At which order in the interaction does each density-matrix bound fail? 1,4-dioxin (C₄H₄O₂), (10e, 9o)

The model geometry is planar D2h, with these bond lengths in Å: C1–C2, C3–C4 1.32; C1–O2, C2–O1, C3–O1, C4–O2 1.39; C1–H1, C2–H2, C3–H3, C4–H4 1.08. Angles: C3–O1–C2 112°, H2–C2–O1 112°. H is the Coulomb Hamiltonian of 10 electrons in the 9 active orbitals of a ¹Ag CASSCF/cc-pVDZ solution, with 17 inner orbitals (5 ag, 3 b₃g, 5 b₁u, 3 b₂u, 1 b₃u) kept full. The orbitals listed are the canonical Hartree–Fock orbitals of this H. This finite model is defined by its integrals in double precision, and its lower bounds say nothing about the continuum.

Orbitals (D2h labels; main atomic weights):
1 (b₂u): σ(C–C); C 2p 67%, C 2s 31%
2 (ag): σ(C–C); C 2p 69%, C 2s 26%
3 (b₂g): π(C–O); O 2p 89%, C 2p 11%
4 (b₁g): π(C–C); C 2p 100%
5 (b₃u): mixed π; C 2p 94%
6 (au): π*(C–C); C 2p 100%
7 (b₂g): π*(C–C, C–O); C 2p 87%, O 2p 11%
8 (b₃g): σ*(C–C); C 2s 55%, C 2p 42%
9 (b₁u): σ*(C–C); C 2s 52%, C 2p 42%

The determinant Φ with occupations |222220000⟩ lies at −303.4636 hartree. E is H's lowest singlet eigenvalue, in millihartree (mEh) from there, and −E will be called the correlation energy. Now let F be Φ's Fock operator and H(λ) = F + λ(H − F), with integrals again in double precision. E(λ) is its lowest singlet eigenvalue minus ⟨Φ|H(λ)|Φ⟩. How do the lower bounds on E(λ)/λ² depend on λ?

Energy bounds are rounded outwards (lower ones down, upper ones up). The gaps and percentages that follow come from the printed numbers.

⟨H⟩ is linear in the one- and two-electron density matrices (the moments), so its minimum under conditions that every state obeys is a lower bound, here certified in interval arithmetic. The minimizing moments are called the optimum. With annihilators a, occupations n = a†a and their total N, ⟨B†B⟩ ≥ 0 for any linear combination B of monomials aa (D), a†a† (Q) or a†a (G). For aaa (T1) or a†aa (T2), the three-electron terms cancel in ⟨B†B + BB†⟩ ≥ 0. The moments are spin-invariant, and obey the sum rules ⟨X(N − 10)⟩ = ⟨XS_z⟩ = 0 for X = 1 or a†a.

The orbital energies are −831, −816, −574, −400, −362, 264, 357, 915, 963 mEh. As λ → 0, E/λ² tends to the MP2 energy. In it, moving electrons i,j → a,b gives −c(x² + y² − xy)/Δ, with the repulsion integrals x = (i,a|j,b) and y = (i,b|j,a), the rise Δ in orbital energies, and c = 1, 2 or 4 orderings of the indices. The largest terms are:
4,5 → 6,7: (4,6|5,7) = −79 and (4,7|5,6) = −64, so −4×(79² + 64² − 79×64)/1383 = −15.3
1,2 → 8,9: (1,8|2,9) = 80 and (1,9|2,8) = 73, so −4×(80² + 73² − 80×73)/3525 = −6.7
1,4 → 6,8: (1,6|4,8) = −15 and (1,8|4,6) = −66, so −4×(15² + 66² − 15×66)/2410 = −6.0
2,4 → 6,9: (2,6|4,9) = −14 and (2,9|4,6) = −65, so −4×(14² + 65² − 14×65)/2443 = −5.7
1,5 → 7,8: (1,7|5,8) = 15 and (1,8|5,7) = 63, so −4×(15² + 63² − 15×63)/2465 = −5.3
4,4 → 6,6: (4,6|4,6) = 83, so −83²/1328 = −5.2
2,5 → 7,9: (2,7|5,9) = 14 and (2,9|5,7) = 62, so −4×(14² + 62² − 14×62)/2498 = −5.1
From unrounded integrals, all terms add up to −82.68 (uncertified).

Bounds on E/λ², from above by the numerically exact full-CI state Ψ, with each gap as a share of that correlation energy. Pauli caps each spin orbital at one electron, and – was not solved.
λ | weight of Φ | upper | D+Pauli | DQ | DG | DQG | DQG+T1 | DQG+T1+T2
1/32 | 0.99996 | −83.281 | −130922 (157105%) | −439 (427%) | −87.32 (4.8%) | −84.301 (1.2%) | −83.506 (0.27%) | –
1/16 | 0.99983 | −83.893 | −65639 (78141%) | −431 (414%) | −87.99 (4.9%) | −84.938 (1.2%) | −84.113 (0.26%) | –
1/8 | 0.9993 | −85.1506 | −32999 (38654%) | −416 (389%) | −89.35 (4.9%) | −86.257 (1.3%) | −85.366 (0.25%) | −85.1511 (0.00059%)
1/4 | 0.9970 | −87.8044 | −16653 (18866%) | −390 (344%) | −92.26 (5.1%) | −89.082 (1.5%) | −88.044 (0.27%) | −87.8069 (0.0028%)
1/2 | 0.9861 | −93.7829 | −8574 (9042%) | −355 (279%) | −98.92 (5.5%) | −95.626 (2.0%) | −94.220 (0.47%) | −93.7935 (0.011%)
1 | 0.919 | −109.8989 | −5126 (4564%) | −1205 (996%) | −117.44 (6.9%) | −114.23 (3.9%) | −111.330 (1.3%) | −109.9759 (0.070%)
2 | 0.212 | −195.151 | −3231 (1556%) | −1835 (840%) | −218.0 (12%) | −209.84 (7.5%) | −201.08 (3.0%) | −196.573 (0.73%)
−1/2 | 0.9918 | −74.2267 | −15967 (21411%) | −677 (812%) | −77.74 (4.7%) | −75.376 (1.5%) | −74.791 (0.76%) | −74.2325 (0.0078%)
−1 | 0.974 | −67.4459 | −9860 (14519%) | −2246 (3230%) | −70.82 (5.0%) | −69.384 (2.9%) | −68.563 (1.7%) | −67.5340 (0.13%)
seconds at λ = 1 | – | – | 0.09 | 0.1 | 0.2 | 0.2 | 0.5 | 2.4

If a gap in E goes as λᵖ, then doubling λ multiplies the gap in E/λ² by 2ᵖ⁻².
conditions | λ | p
D+Pauli | 1/32 to 1/16 | 2 + log₂(65555.107/130838.719) = 1.0
DQ | 1/32 to 1/16 | 2 + log₂(347.107/355.719) = 2.0
DG | 1/32 to 1/16 | 2 + log₂(4.097/4.039) = 2.0
DQG | 1/32 to 1/16 | 2 + log₂(1.045/1.020) = 2.0
DQG+T1 | 1/32 to 1/16 | 2 + log₂(0.220/0.225) = 2.0
DQG+T1+T2 | 1/4 to 1/2 | 2 + log₂(0.0106/0.0025) = 4.1
To judge by these couplings: D+Pauli fails already at first order; DQ, DG, DQG and DQG+T1 get the second-order (MP2) term wrong; DQG+T1+T2 has an error that falls much faster than λ².

An eigenvalue is the least value of a condition's mean square over B with coefficients of norm 1. These are uncertified, like the moments below (– if above −10⁻⁵).
λ | 1/8 | 1/4 | 1/2 | 1 | 2 | −1/2 | −1
G at the DQ optimum | −0.017 | −0.064 | −0.25 | −3.0 | −3.0 | −0.41 | −3.0
T1 at the DQG optimum | −0.00003 | −0.00007 | −0.00034 | −0.0030 | −0.12 | −0.00064 | −0.0025
T2 at the DQG optimum | −0.00005 | −0.00017 | −0.00083 | −0.0050 | −0.20 | −0.0016 | −0.0060

At λ = 1/4, the DQ optimum violates G, for example on orbitals 6 [π*(C–C)], 7 [π*(C–C, C–O)] and 8, 9 [σ*(C–C)]. Take B₁ = a†₇↑a₈↑ and B₂ = a†₆↑a₉↑.
rounded mean of | Ψ | DQ
B₁†B₁ = (1−n₇↑)n₈↑ = n₈↑ − n₇↑n₈↑ | 0.0004 | −0.0009
B₂†B₂ = (1−n₆↑)n₉↑ = n₉↑ − n₆↑n₉↑ | 0.0003 | −0.0009
B₁†B₂ = a†₈↑a₇↑a†₆↑a₉↑ = −a†₆↑a†₈↑a₉↑a₇↑ | 0.0000 | 0.0028
The last column's −0.0009 for B₁ is already impossible, and the cross term makes it worse. For B = B₁ − B₂, ⟨B†B⟩ = −0.0009 − 0.0009 − 2×0.0028 = −0.0074, against 0.0007 in Ψ.

At λ = 1/4, the DQG optimum violates T1, for example on orbitals 1 [σ(C–C)] and 8, 9 [σ*(C–C)]. For B = a₉↑a₈↑a₁↑ (braces are anticommutators), {B†, B} = n₁↑n₈↑n₉↑ + (1−n₁↑)(1−n₈↑)(1−n₉↑) = 1 − n₁↑ − n₈↑ − n₉↑ + n₁↑n₈↑ + n₁↑n₉↑ + n₈↑n₉↑ has the mean 0.00002 in Ψ, but −0.00003 in that optimum.

At λ = 1/4, the DQG optimum violates T2, for example on orbitals 1, 2 [σ(C–C)] and 8, 9 [σ*(C–C)]. Take B₁ = a†₁↓a₂↑a₁↑, B₂ = a†₈↓a₈↑a₂↑ and B₃ = a†₉↓a₉↑a₂↑.
rounded mean of | Ψ | DQG
{B₁†, B₁} = n₁↑(1−n₁↓)n₂↑ + (1−n₁↑)n₁↓(1−n₂↑) = n₁↓ − n₁↑n₁↓ + n₁↑n₂↑ − n₁↓n₂↑ | 0.000254 | 0.000247
{B₂†, B₂} = n₂↑n₈↑(1−n₈↓) + (1−n₂↑)(1−n₈↑)n₈↓ | 0.000242 | 0.000170
{B₃†, B₃} = n₂↑n₉↑(1−n₉↓) + (1−n₂↑)(1−n₉↑)n₉↓ | 0.000181 | 0.000115
{B₁†, B₂} = −[n₂↑ + (1−n₂↑)]a†₁↑a†₈↓a₈↑a₁↓ = −a†₁↑a†₈↓a₈↑a₁↓ | 0.000143 | 0.000128
{B₁†, B₃} = −[n₂↑ + (1−n₂↑)]a†₁↑a†₉↓a₉↑a₁↓ = −a†₁↑a†₉↓a₉↑a₁↓ | 0.000085 | 0.000079
{B₂†, B₃} = [n₂↑ + (1−n₂↑)]a†₈↑a†₉↓a₉↑a₈↓ = a†₈↑a†₉↓a₉↑a₈↓ | −0.000073 | −0.000080
For B = B₁ − B₂ − B₃, the last column gives ⟨B†B + BB†⟩ = 0.000247 + 0.000170 + 0.000115 − 2×0.000128 − 2×0.000079 − 2×0.000080 = −0.000042, against 0.000075 in Ψ.

At λ = 2, the DQ optimum violates G, for example on orbitals 1 [σ(C–C)], 4 [π(C–C)], 6 [π*(C–C)] and 8 [σ*(C–C)]. Take B₁ = a†₆↑a₈↓ and B₂ = a†₄↑a₁↓.
rounded mean of | Ψ | DQ
B₁†B₁ = (1−n₆↑)n₈↓ = n₈↓ − n₆↑n₈↓ | 0.040 | −0.250
B₂†B₂ = n₁↓(1−n₄↑) = n₁↓ − n₁↓n₄↑ | 0.400 | −0.250
B₁†B₂ = a†₈↓a₆↑a†₄↑a₁↓ = a†₄↑a†₈↓a₆↑a₁↓ | −0.028 | −1.250
The last column's −0.250 for B₁ is already impossible, and the cross term makes it worse. For B = B₁ + B₂, ⟨B†B⟩ = −0.250 − 0.250 − 2×1.250 = −3.000, against 0.384 in Ψ.

At λ = −1, the DG optimum violates Q, for example on orbitals 3 [π(C–O)] and 7 [π*(C–C, C–O)]. For B = a†₃↑a†₇↓, B†B = (1−n₃↑)(1−n₇↓) = 1 − n₃↑ − n₇↓ + n₃↑n₇↓ has the mean 0.0001 in Ψ, but −0.0009 in that optimum.

The DQ gap is 145 times the DG gap with repulsion (λ = 1), and 646 times it with attraction (λ = −1).